Lehmann's and Ritz's bounds from two functions for a Morse-like well

A particle on the line has H = −d²/dx² + V with V = 2e^(−4x) − e^(−2x) − 10e^(−x) (ħ²/2m = 1). E₀ < E₁ < … are its levels. Enclose E₀ and E₁ with 2 × 2 matrices.

Bounds, including those on roots, are rounded outwards (lower ones down, upper ones up). Percentage gaps come from the rounded numbers as printed.

Put y = e^(−x) > 0, so that y′ = −y and V = 2y⁴ − y² − 10y.

Let E₂ mean the edge of the continuum if there is no third level. The Morse potential V₀ = 196y²/25 − 434y/25 has levels eₙ = −(13/5 − n)² for n < 13/5, and a continuum from 0. Since
  V − V₀ = 2y⁴ − 221y²/25 + 184y/25 = 2y²(y − 1)² + 4y(y − 271/200)² + 159y/10000 ≥ 0
min–max gives E₂ ≥ −9/25 > −2/5.

Put K = H + 2/5, and take χ₁ = φ = y² e^(−3y) and χ₂ = (1/y)φ. Then Kχ₁ = (2y⁴ − 10y² + 5y − 18/5)φ and Kχ₂ = (2y³ − 10y − 1 − 3/(5y))φ. Averaging over the normalized φ², ⟨yⁿ⁺¹⟩/⟨yⁿ⟩ = (n + 4)/6, so ⟨1/y²⟩ = 6, ⟨1/y⟩ = 2, ⟨y⟩ = 2/3, ⟨y²⟩ = 5/9, ⟨y³⟩ = 5/9, ⟨y⁴⟩ = 35/54, ⟨y⁵⟩ = 70/81, ⟨y⁶⟩ = 35/27, ⟨y⁷⟩ = 175/81 and ⟨y⁸⟩ = 1925/486. Then
  A₁₁ = (χ₁, Kχ₁) = ⟨2y⁴ − 10y² + 5y − 18/5⟩ = 35/27 − 50/9 + 10/3 − 18/5 = −611/135
  A₁₂ = (χ₁, Kχ₂) = ⟨2y³ − 10y − 1 − 3/(5y)⟩ = 10/9 − 20/3 − 1 − 6/5 = −349/45
  A₂₂ = (χ₂, Kχ₂) = ⟨2y² − 10 − 1/y − 3/(5y²)⟩ = 10/9 − 10 − 2 − 18/5 = −652/45
  B₁₁ = (Kχ₁, Kχ₁) = ⟨4y⁸ − 40y⁶ + 20y⁵ + 428y⁴/5 − 100y³ + 97y² − 36y + 324/25⟩ = 3850/243 − 1400/27 + 1400/81 + 1498/27 − 500/9 + 485/9 − 24 + 324/25 = 146107/6075
  B₁₂ = (Kχ₁, Kχ₂) = ⟨4y⁷ − 40y⁵ + 8y⁴ + 458y³/5 − 40y² + 37y + 3/5 + 54/(25y)⟩ = 700/81 − 2800/81 + 140/27 + 458/9 − 200/9 + 74/3 + 3/5 + 108/25 = 25321/675
  B₂₂ = (Kχ₂, Kχ₂) = ⟨4y⁶ − 40y⁴ − 4y³ + 488y²/5 + 20y + 13 + 6/(5y) + 9/(25y²)⟩ = 140/27 − 700/27 − 20/9 + 488/9 + 40/3 + 13 + 12/5 + 54/25 = 41953/675
and the overlaps are S = [[1, 2], [2, 6]]. A is negative definite, with determinant 32969/6075.

Write E = −2/5 − s. Ritz's det(A + sS) = 0 is 12150s² − 64530s + 32969 = 0, with roots of at least 4.73 and 0.57. Lehmann's det(B + sA) = 0 is 22254075s² − 196426365s + 359249602 = 0, with roots of at most 6.24 and 2.59. The latter is Ritz's method for 1/K on the vectors Kχ, and gives lower bounds on E₀ and E₁, since K has no third negative level.

So −6.64 ≤ E₀ ≤ −5.13 and −2.99 ≤ E₁ ≤ −0.97, gaps of 35% and 47% of the numerical spacing. The uncertified numerical values are −5.468 and −1.169.